A pentagon in the magnetic field B = 1

The vertices are (1, 0), (10, 2), (5, 4), (3, 4) and (0, 1). Bound the lowest eigenvalue λ₁ of the continuum (−i∇ − A)², with curl A = B and hard walls.

Bounds, including that on |A|, are rounded outwards (lower ones down, upper ones up). Percentages come from the printed bounds.

The flux is 1×21/2π = 3.34 quanta. Take A = B(0.1x − 0.8y + 1.4, 0.2x − 0.1y − 0.5).

corner | A/B | squared
(1, 0) | (1.5, −0.3) | 2.34
(10, 2) | (0.8, 1.3) | 2.33
(5, 4) | (−1.3, 0.1) | 1.7
(3, 4) | (−1.5, −0.3) | 2.34
(0, 1) | (0.6, −0.6) | 0.72

So |A| ≤ 1.53B, and by the triangle inequality no √λₙ moves faster than 1.53 per unit of B. If the bound so carried for level n exceeds Ritz value n − 1, Lehmann–Goerisch restores tight lower bounds below n. Each step thus spends at least one level. At B = 0, where Lehmann–Goerisch starts the chain from Liu's bound on a higher level, 1.3125 ≤ λ₁ ≤ 1.3126. Each row carries one bound to the next field, checks it against the Ritz value below it, and encloses λ₁ there.

at the old B | new B | carried bound | Ritz | λ₁
λ₂₀ ≥ 15.75 | 0.03 | (√15.75 − 0.0459)² ≥ 15.38 | λ₁₉ ≤ 14.96 | 1.312 to 1.313
λ₁₉ ≥ 14.84 | 0.07 | (√14.84 − 0.0612)² ≥ 14.37 | λ₁₈ ≤ 14.20 | 1.313 to 1.314
λ₁₇ ≥ 13.93 | 0.16 | (√13.93 − 0.1377)² ≥ 12.92 | λ₁₆ ≤ 12.76 | 1.318 to 1.319
λ₁₆ ≥ 12.66 | 0.22 | (√12.66 − 0.0918)² ≥ 12.01 | λ₁₅ ≤ 11.95 | 1.324 to 1.325
λ₁₄ ≥ 11.68 | 0.31 | (√11.68 − 0.1377)² ≥ 10.75 | λ₁₃ ≤ 10.68 | 1.335 to 1.336
λ₁₃ ≥ 10.59 | 0.38 | (√10.59 − 0.1071)² ≥ 9.904 | λ₁₂ ≤ 9.808 | 1.347 to 1.348
λ₁₂ ≥ 9.783 | 0.41 | (√9.783 − 0.0459)² ≥ 9.497 | λ₁₁ ≤ 9.382 | 1.352 to 1.353
λ₁₁ ≥ 9.353 | 0.47 | (√9.353 − 0.0918)² ≥ 8.799 | λ₁₀ ≤ 8.693 | 1.365 to 1.366
λ₁₀ ≥ 8.673 | 0.53 | (√8.673 − 0.0918)² ≥ 8.140 | λ₉ ≤ 8.040 | 1.379 to 1.380
λ₉ ≥ 8.029 | 0.66 | (√8.029 − 0.1989)² ≥ 6.941 | λ₈ ≤ 6.900 | 1.416 to 1.417
λ₈ ≥ 6.876 | 0.7 | (√6.876 − 0.0612)² ≥ 6.558 | λ₇ ≤ 6.498 | 1.428 to 1.429
λ₇ ≥ 6.486 | 0.85 | (√6.486 − 0.2295)² ≥ 5.369 | λ₆ ≤ 5.325 | 1.482 to 1.483
λ₆ ≥ 5.313 | 0.89 | (√5.313 − 0.0612)² ≥ 5.034 | λ₅ ≤ 4.995 | 1.498 to 1.499
λ₅ ≥ 4.985 | 1 | (√4.985 − 0.1683)² ≥ 4.261 | λ₄ ≤ 4.075 | 1.54642 to 1.54646

After 14 steps with 691 quintic functions (3.6 s), 1.54642 ≤ λ₁ ≤ 1.54646, a width of 0.017% of the magnetic shift, which is about 1.54646 − 1.3125 = 0.23396. Also 2.257 ≤ λ₂ ≤ 2.258 and 3.104 ≤ λ₃ ≤ 3.105. The Landau bound λ₁ ≥ B reaches 65% of λ₁, and the diamagnetic bound, which is the field-free 1.3125, reaches 85%. Uncertified, the field-free state has the position covariance C ≈ [1.02, 0.148; 0.148, 0.363], so its shift B² det C/tr C ≈ 0.252 in the best linear gauge is 1.08 times the true one.